Quantum Max Cut on a strip of 5 edge-sharing triangles, with weights

On 7 qubits, hᵢⱼ = (1 − SWAPᵢⱼ)/2 projects on a singlet. Bound the top eigenvalue λ of Σ w hᵢⱼ over the 11 edges:
w = 2 on 1–2, 1–3, 2–4, 3–5, 4–6, 5–7, 6–7
w = 1 on 2–3, 3–4, 4–5, 5–6

Bounds are rounded outwards (lower ones down, upper ones up). Percentages come from the printed bounds, and the share of λ that the matching achieves is rounded down.

Any state's score bounds λ from below. A maximum cut, {1,4,5,7} | {2,3,6}, misses 2–3, 4–5, 5–7, and scores 14/2 as a product state. Singlets on the matching 1–3, 4–6, 5–7 leave 1/4 on the other edges, and score 6 + 12/4 = 9.

From above, a star of d edges has Σh ≤ (d+1)/2, so the positive parts of 2⟨h⟩ − 1 form a fractional matching. Its dual, yᵢ + yⱼ ≥ w with y = 1 on every vertex, gives λ ≤ (18 + 7)/2 = 12.5.

Squares of Hermitian operators are nonnegative, and expand by h² = h and {hᵢⱼ, hᵢₖ} = (hᵢⱼ + hᵢₖ − hⱼₖ)/2. Images are under (1 7)(2 6)(3 5).
  (3 − 2(h₁₂ + h₂₄))² = 9 − 6(h₁₂ + h₂₄) − 2h₁₄, weight 1, 2 images
  (3 − 2(h₁₃ + h₃₅))² = 9 − 6(h₁₃ + h₃₅) − 2h₁₅, weight 1, 2 images
  (3 − 2(h₂₄ + h₄₆))² = 9 − 6(h₂₄ + h₄₆) − 2h₂₆, weight 3
  (3 − 2(h₁₂ + h₁₃ + h₂₃))² = 9 − 6(h₁₂ + h₁₃ + h₂₃), weight 3, 2 images
  (3 − 2(h₃₄ + h₃₅ + h₄₅))² = 9 − 6(h₃₄ + h₃₅ + h₄₅), weight 2
The weighted sum is ≥ 0, with constant 2×9 + 2×9 + 3×9 + 2×3×9 + 2×9 = 135. Dropping non-edges, each coefficient of −h should reach 12w:
  1–2, 6–7: 6 + 3×6 = 24
  1–3, 5–7: 6 + 3×6 = 24
  2–3, 5–6: 3×6 = 18
  2–4, 4–6: 6 + 3×6 = 24
  3–4, 4–5: 2×6 = 12
  3–5: 2×6 + 2×6 = 24
So λ ≤ 135/12 = 11.25.

Diagonalization certifies 10.12795 ≤ λ ≤ 10.12796. Measured from the lower end, the stars are 23% off and these squares 11%. At level k of a hierarchy, a semidefinite program finds the best sum of squares of degree-k polynomials in Paulis or swaps:
  Pauli level 1 (12 moments): λ ≤ 13.5833, 34% off
  swap level 1 (69 moments): λ ≤ 10.5444, 4.1% off
  Pauli level 2 (69 moments): λ ≤ 10.3909, 2.6% off
  swap level 2 (125 moments, 0.6 s): λ ≤ 10.12796, <0.001% off

Uncertified ⟨h⟩ at swap level 1 (in brackets, the top eigenstate), for one edge of each symmetry class: 0.70 (0.51) on 1–2, 0.66 (0.88) on 1–3, 0.11 (0.07) on 2–3, 0.70 (0.70) on 2–4, 0.34 (0.41) on 3–4, 0.71 (0.39) on 3–5. The relaxation puts 7.723 on the 21 pairs within {1…7}, where a total spin ≥ 1/2 allows (7 − 1)(7 + 3)/8 = 7.5. That constraint alone gives 10.3747, closing 41% of the gap.

Total spin 7/2 scores 0. For each lower total spin S, the top eigenvalue, and its bound from swap level 1 with ⟨hS²⟩ = S(S+1)⟨h⟩ imposed:
  S = 5/2, irrep [6,1], dimension 7 − 1 = 6: x/2 ≈ 4.468, where x³ − 19x² + 115x − 224 = 0; bound 4.614
  S = 3/2, irrep [5,2], dimension 21 − 7 = 14: 8.113; bound 8.309
  S = 1/2, irrep [4,3], dimension 35 − 21 = 14: 10.128; bound 10.334
Only S = 1/2 has a bound reaching λ.

By the printed squares alone, the matching achieves 9/11.25 ≥ 80.0% of λ.